He₂³⁺ at a bond length of 1.5, lowest σu state: bounding the mean inverse distance from a nucleus from both sides by a moment bootstrap

An electron moves around two fixed nuclei on the z axis: A, of charge 2, at z = −0.75, and B, of charge 2, at z = 0.75. Its distances are a from A and b from B. E is the lowest level with angular momentum 0 about the z axis that is odd in z. In atomic units, without the constant Coulomb energy between A and B,
  H = −∇²/2 + V, with V = −2/a − 2/b.
Take it as known from a trial state that E ≤ −2.80567. The trial state's other means are not bounds, however. The task is to bound the mean inverse distance from a nucleus in the exact state, without a basis set.

The configurations are |a − b| ≤ 1.5 ≤ a + b. Let c = (a² + b² − 2.25)/(2ab), the cosine of the angle between the directions to A and B. Also z = (a² − b²)/3. The lowest state is unique and has no nodes beyond those that its symmetry forces, so it is χ times a function of a and b that is symmetric in a and b, where χ = z. As ∇²χ = 0, ∇²(χf) = χΔf, where Δf = ∇²f + 2∇χ·∇f/χ. Then
  |∇a|² = 1, |∇b|² = 1, ∇a·∇b = c, Δa = 3/(2az) + 4/a, Δb = 4/b − 3/(2bz).
The quantity to bound is the mean of O = 1/(2a) + 1/(2b). In the trial state, which comes from a large variational calculation, this mean is about 1.43 (computed).

Let ψ be the lowest state, ⟨X⟩ the mean of X with weight |ψ|², and g = ∇ ln(ψ/χ). For any function f, ⟨f(H − E)⟩ = 0, which after integrating by parts reads
  ⟨f|g|²/2 + f(V − E) − Δf/4⟩ = 0.
For any vector field Y, integrating by parts gives
  ⟨Y·g + div Y/2⟩ = 0,
where div includes the weight |χ|², so that div(h∇v) = ∇h·∇v + hΔv. Here Y and ∇f must stay bounded near the charges, have no jumps, and grow at most like a power, so that no boundary term is left. The bootstrap keeps a few of these identities, forgets that they come from a wave function, and allows any probability distribution of the configuration and of g that satisfies them. The bound is the most extreme mean of any allowed distribution. An identity that this distribution already satisfies can't improve it alone. One that it violates may not either, if other distributions tie with it. To prove a bound, add the identities with multipliers, so that f and Y become sums. Completing the square in g gives
  ⟨f(V − E) − Δf/4 + div Y/2 − |Y|²/(2f)⟩ ≤ 0, provided that f ≥ 0.
As f ≥ 0, this stays true with E raised to −2.80567. Call the function in these brackets U. Then if O + U ≥ C everywhere, ⟨O⟩ ≥ C, and if O − U ≤ C everywhere, ⟨O⟩ ≤ C. “Proved” means that this was verified rigorously for all configurations by Bernstein subdivision. Proved bounds are rounded outwards. Limits are for ε → 0⁺, and a vanishing probability can still add to a mean that is large there. The distributions are rounded, so they meet even the kept identities only to within about 3% of their terms.

Each round scans a list of 16 simple identities for single additions, taking each f with its matching Y. It also looks for groups, by adding all the identities up to some degree and, if they gain, dropping the least useful in turn. It sets aside additions that gain too little, are numerically doubtful, or would bring more than 6 new identities or 14 in all. Of the rest it keeps the one with the largest estimate of ln(old gap/new gap)/(n + 1), even if another has a better bound. Here n is the number of identities added, and the gap is to the trial state's mean of O. Any other additions shown are picked afterwards, and only if their bounds are worse and don't nearly tie. The tests on the distributions also come afterwards, and play no part in the choice.

First the lower bound. Start with (1) and (2):
  (1) f = 1: ⟨|g|²⟩/2 − 2⟨1/a⟩ − 2⟨1/b⟩ − E = 0.
  (2) Y = ∇a + ∇b: ⟨∇a·g⟩ + ⟨∇b·g⟩ + 3⟨1/(az)⟩/4 − 3⟨1/(bz)⟩/4 + 2⟨1/a⟩ + 2⟨1/b⟩ = 0.
With f = 0.3 and Y = 0.1∇a + 0.1∇b, ⟨O⟩ ≥ 0.77 is proved.

Round 1. Some of the candidate identities:
  (3) f = a + b: ⟨(a + b)|g|²⟩/2 − 3⟨1/(az)⟩/8 + 3⟨1/(bz)⟩/8 − ⟨1/a⟩ − ⟨1/b⟩ − 4 − 2⟨a/b⟩ − 2⟨b/a⟩ − E⟨a + b⟩ = 0.
  (4) f = ab: ⟨ab|g|²⟩/2 + 3⟨a/(bz)⟩/8 − 3⟨b/(az)⟩/8 − ⟨a/b⟩ − ⟨b/a⟩ − 2⟨a⟩ − 2⟨b⟩ − ⟨c⟩/2 − E⟨ab⟩ = 0.
  (5) Y = ab∇a + ab∇b: ⟨ab∇a·g⟩ + ⟨ab∇b·g⟩ − 3⟨a/z⟩/4 + 3⟨b/z⟩/4 + ⟨a(5 + c)⟩/2 + ⟨b(5 + c)⟩/2 = 0.
  (6) Y = a∇b + b∇a: ⟨b∇a·g⟩ + ⟨a∇b·g⟩ − 3⟨a/(bz)⟩/4 + 3⟨b/(az)⟩/4 + 2⟨a/b⟩ + 2⟨b/a⟩ + ⟨c⟩ = 0.
Adding identities to those kept so far would give (computed):
  (4) and (5): ⟨O⟩ ≥ 1.13
  (3) and (6): ⟨O⟩ ≥ 1.20
Keep (3) and (6). Leaving one of them out would give, for example (computed):
  (3) alone: ⟨O⟩ ≥ 1.06
With f = 0.53 + 0.16a + 0.16b and Y = (0.84 + 0.2b)∇a + (0.84 + 0.2a)∇b, ⟨O⟩ ≥ 1.18 is proved.
The allowed distribution with the smallest ⟨O⟩ is about this one (computed), which no wave function has:
  probability 0.73 at a = 2.19, b = 0.69 (on the axis, on the side of B), with g = −0.987∇a − 1.29∇b
  probability 0.27 at a = 1.15, b = 0.35 (between A and B, on the side of B), with g = −1.18∇a − 1.39∇b

Round 2. Some of the candidate identities, tested on this distribution with E = −2.80567:
  (7) f = a²b + ab²: ⟨(a²b + ab²)|g|²⟩/2 + 3⟨a²/(bz)⟩/8 + 3⟨a/z⟩/4 − 3⟨b²/(az)⟩/8 − 3⟨b/z⟩/4 − ⟨a²/b⟩ − 5⟨a⟩/2 − ⟨b²/a⟩ − 5⟨b⟩/2 − 2⟨a²⟩ − 4⟨ab⟩ − ⟨ac⟩ − 2⟨b²⟩ − ⟨bc⟩ − E⟨a²b + ab²⟩ = 0.
    Here the left side is 8.24 + 2.28 + 1.41 − 0.07 − 0.44 − 6.09 − 4.77 − 0.19 − 1.50 − 7.72 − 4.85 − 1.29 − 0.76 − 0.41 + 9.37 ≈ −6.79.
  (8) Y = a²b∇b + ab²∇a: ⟨ab²∇a·g⟩ + ⟨a²b∇b·g⟩ − 3⟨a²/z⟩/4 + 3⟨b²/z⟩/4 + 5⟨a²⟩/2 + 5⟨b²⟩/2 + 2⟨abc⟩ = 0.
    Here the left side is −1.73 − 5.53 − 2.49 + 0.24 + 9.65 + 0.95 + 1.99 ≈ 3.08.
  (9) Y = a²b∇a + ab²∇b: ⟨a²b∇a·g⟩ + ⟨ab²∇b·g⟩ + 6⟨ab⟩ + ⟨a²c⟩/2 + ⟨b²c⟩/2 = 0.
    Here the left side is −5.47 − 1.74 + 7.27 + 1.57 + 0.16 ≈ 1.79.
  (10) f = a² + b²: ⟨(a² + b²)|g|²⟩/2 − 5 − 2⟨a²/b⟩ − 2⟨a⟩ − 2⟨b²/a⟩ − 2⟨b⟩ − E⟨a² + b²⟩ = 0.
    Here the left side is 10.0 − 5.0 − 12.2 − 3.8 − 0.4 − 1.2 + 11.9 ≈ −0.7.
  (11) Y = a²∇b + b²∇a: ⟨b²∇a·g⟩ + ⟨a²∇b·g⟩ − 3⟨a²/(bz)⟩/4 + 3⟨b²/(az)⟩/4 + 2⟨a²/b⟩ + 2⟨b²/a⟩ + ⟨ac⟩ + ⟨bc⟩ = 0.
    Here the left side is −0.8 − 8.0 − 4.6 + 0.1 + 12.2 + 0.4 + 1.3 + 0.4 ≈ 1.0.
  (12) Y = a²∇a + b²∇b: ⟨a²∇a·g⟩ + ⟨b²∇b·g⟩ + 3⟨a/z⟩/4 − 3⟨b/z⟩/4 + 3⟨a⟩ + 3⟨b⟩ = 0.
    Here the left side is −7.90 − 0.80 + 1.41 − 0.44 + 5.73 + 1.79 ≈ −0.21.
  (13) Y = a∇a + b∇b: ⟨a∇a·g⟩ + ⟨b∇b·g⟩ + 5 = 0.
    Here the left side is −3.58 − 1.17 + 5.00 ≈ 0.25.
  (4) as above.
    Here the left side is 2.86 + 1.44 − 0.14 − 3.20 − 0.31 − 3.82 − 1.20 − 0.23 + 3.40 ≈ −1.20.
  (5) as above.
    Here the left side is −2.49 − 2.53 − 1.41 + 0.44 + 5.42 + 1.70 ≈ 1.13.
Adding identities to those kept so far would give (computed):
  (7), (8) and (9): ⟨O⟩ ≥ 1.240
  (10), (11) and (12): ⟨O⟩ ≥ 1.274
  (13): ⟨O⟩ ≥ 1.232
  (4) and (5): ⟨O⟩ ≥ 1.233
Keep (10), (11) and (12). Leaving one of them out would give, for example (computed):
  (10) and (12) alone: ⟨O⟩ ≥ 1.210
With f = 0.785 + 0.16a + 0.16b + 0.055a² + 0.055b² and Y = (1.39 + 0.13b − 0.0009a² + 0.13b²)∇a + (1.39 + 0.13a + 0.13a² − 0.0009b²)∇b, ⟨O⟩ ≥ 1.272 is proved.

Round 3. Adding identities to those kept so far would give (computed):
  (5): ⟨O⟩ ≥ 1.298
  (13): ⟨O⟩ ≥ 1.408
  (4) and (5): ⟨O⟩ ≥ 1.382
Keep (13). With f = −0.1468 + 0.5855a + 0.5855b + 0.0114a² + 0.0114b² and Y = (0.159 + 0.86a + 0.5b − 0.15a² + 0.177b²)∇a + (0.159 + 0.5a + 0.86b + 0.177a² − 0.15b²)∇b, ⟨O⟩ ≥ 1.407 is proved.

Round 4. Some of the candidate identities:
  (14) f = a³ + b³: ⟨(a³ + b³)|g|²⟩/2 − 9⟨a/z⟩/8 + 9⟨b/z⟩/8 − 9⟨a⟩/2 − 9⟨b⟩/2 − 2⟨a³/b⟩ − 2⟨a²⟩ − 2⟨b³/a⟩ − 2⟨b²⟩ − E⟨a³ + b³⟩ = 0.
  (15) Y = a³∇b + b³∇a: ⟨b³∇a·g⟩ + ⟨a³∇b·g⟩ − 3⟨a³/(bz)⟩/4 + 3⟨b³/(az)⟩/4 + 2⟨a³/b⟩ + 2⟨b³/a⟩ + 3⟨a²c⟩/2 + 3⟨b²c⟩/2 = 0.
  (16) Y = a³∇a + b³∇b: ⟨a³∇a·g⟩ + ⟨b³∇b·g⟩ + 3⟨a²/z⟩/4 − 3⟨b²/z⟩/4 + 7⟨a²⟩/2 + 7⟨b²⟩/2 = 0.
Adding identities to those kept so far would give (computed):
  (4) and (5): ⟨O⟩ ≥ 1.4080
  (5): ⟨O⟩ ≥ 1.4080
  (14), (15) and (16): ⟨O⟩ ≥ 1.4140
  (7), (8) and (9): ⟨O⟩ ≥ 1.4118
Keep (14), (15) and (16). Leaving one of them out would give, for example (computed):
  (14) and (15) alone: ⟨O⟩ ≥ 1.4098
With f = 0.058 + 0.739a + 0.739b − 0.1417a² − 0.1417b² + 0.038a³ + 0.038b³ and Y = (0.6905 + 0.84a + 0.41b − 0.33a² + 0.24b² + 0.06a³ − 0.007b³)∇a + (0.6905 + 0.41a + 0.84b + 0.24a² − 0.33b² − 0.007a³ + 0.06b³)∇b, ⟨O⟩ ≥ 1.4136 is proved.

Now the upper bound. Start with (1) and (2).
With f = 0.25 and Y = ∇a + ∇b, ⟨O⟩ ≤ 7.3 is proved.

Round 1. Adding identities to those kept so far would give (computed):
  (4) and (5): ⟨O⟩ ≤ 4.8
  (3) and (6): ⟨O⟩ ≤ 1.9
  (14), (15) and (16): ⟨O⟩ ≤ 2.6
  (10), (11) and (12): ⟨O⟩ ≤ 2.1
Keep (3) and (6). Leaving one of them out would give, for example (computed):
  (3) alone: ⟨O⟩ ≤ 4.6
With f = 0.086 + 0.4a + 0.4b and Y = (1 + 0.8b)∇a + (1 + 0.8a)∇b, ⟨O⟩ ≤ 1.93 is proved.
The allowed distribution with the largest ⟨O⟩ is about this one (computed), which no wave function has:
  probability 0.65 at a = 1.94, b = 0.44 (on the axis, on the side of B), with g = −1.3∇a − 2.46∇b
  probability 0.35 at a = 1.3, b = 0.2 (between A and B, on the side of B), with g = −1.69∇a − 2.97∇b

Round 2. Some of the candidate identities, tested on this distribution with E = −2.80567:
  (13) as above.
    Here the left side is −4.16 − 1.16 + 5.00 ≈ −0.32.
  (7) as above.
    Here the left side is 9.45 + 3.77 + 1.42 − 0.03 − 0.28 − 8.52 − 4.29 − 0.08 − 0.89 − 6.08 − 2.58 − 0.81 − 0.28 − 0.22 + 4.09 ≈ −5.33.
  (8) as above.
    Here the left side is −0.89 − 4.20 − 2.35 + 0.10 + 7.59 + 0.35 + 0.93 ≈ 1.53.
  (9) as above.
    Here the left side is −3.90 − 0.94 + 3.88 + 0.93 + 0.06 ≈ 0.03.
  (4) as above.
    Here the left side is 4.00 + 2.45 − 0.08 − 5.14 − 0.20 − 3.43 − 0.71 − 0.15 + 1.81 ≈ −1.45.
  (5) as above.
    Here the left side is −1.97 − 2.20 − 1.42 + 0.28 + 4.69 + 1.00 ≈ 0.38.
  (10) as above.
    Here the left side is 18.7 − 5.0 − 17.0 − 3.4 − 0.2 − 0.7 + 8.9 ≈ 1.3.
  (11) as above.
    Here the left side is −0.5 − 10.0 − 7.5 + 0.06 + 17.0 + 0.2 + 0.8 + 0.2 ≈ 0.3.
  (12) as above.
    Here the left side is −8.44 − 0.49 + 1.42 − 0.28 + 5.15 + 1.07 ≈ −1.57.
Adding identities to those kept so far would give (computed):
  (13): ⟨O⟩ ≤ 1.74
  (7), (8) and (9): ⟨O⟩ ≤ 1.76
  (4) and (5): no gain (meaning under about 1% of what is left to gain)
  (10), (11) and (12): ⟨O⟩ ≤ 1.78
Keep (13). With f = 0.838 + 0.08a + 0.08b and Y = (2 − 0.5a + 0.32b)∇a + (2 + 0.32a − 0.5b)∇b, ⟨O⟩ ≤ 1.76 is proved.
The allowed distribution with the largest ⟨O⟩ is about this one (computed), which no wave function has:
  probability 0.77 at a = 1.84, b = 0.53 (on the side of B), with g = −1.22∇a − 2.26∇b
  probability 0.23 at a = 1.34, b = 0.16 (between A and B, on the side of B), with g = −1.44∇a − 2.45∇b
  probability 0.011ε at a = 1/ε + 1.5, b = 1/ε (far away, on the axis, on the side of B), with g = 1.13∇a + 1.13∇b

Round 3. Some of the candidate identities, tested on this distribution with E = −2.80567:
  (4) as above.
    Here the left side tends to +∞.
  (5) as above.
    Here the left side tends to +∞.
  (10) as above.
    Here the left side tends to +∞.
  (12) as above.
    Here the left side tends to +∞.
  (7) as above.
    Here the left side tends to +∞.
  (8) as above.
    Here the left side tends to +∞.
  (9) as above.
    Here the left side tends to +∞.
Adding identities to those kept so far would give (computed):
  (4) and (5): ⟨O⟩ ≤ 1.73
  (10) and (12): ⟨O⟩ ≤ 1.68
  (7), (8) and (9): ⟨O⟩ ≤ 1.72
Keep (10) and (12). Leaving one of them out would give, for example (computed):
  (10) alone: ⟨O⟩ ≤ 1.73
With f = 1.375 − 0.5a − 0.5b + 0.1a² + 0.1b² and Y = (2.38 − 1.3a − 0.28b + 0.23a²)∇a + (2.38 − 0.28a − 1.3b + 0.23b²)∇b, ⟨O⟩ ≤ 1.69 is proved.

Round 4. Adding identities to those kept so far would give (computed):
  (11): ⟨O⟩ ≤ 1.669
  (5): ⟨O⟩ ≤ 1.670
  (7), (8) and (9): ⟨O⟩ ≤ 1.620
  (4) and (5): ⟨O⟩ ≤ 1.663
  (14), (15) and (16): ⟨O⟩ ≤ 1.592
Keep (14), (15) and (16). Leaving one of them out would give, for example (computed):
  (14) and (16) alone: ⟨O⟩ ≤ 1.602
  (14) and (15) alone: ⟨O⟩ ≤ 1.597
With f = 1.66 + 0.01a + 0.01b − 0.5a² − 0.5b² + 0.16a³ + 0.16b³ and Y = (3.46 − 1.36a − 0.7b − 0.3a² + 0.2a³ + 0.09b³)∇a + (3.46 − 0.7a − 1.36b − 0.3b² + 0.09a³ + 0.2b³)∇b, ⟨O⟩ ≤ 1.597 is proved.

Together, 1.4136 ≤ ⟨O⟩ ≤ 1.597.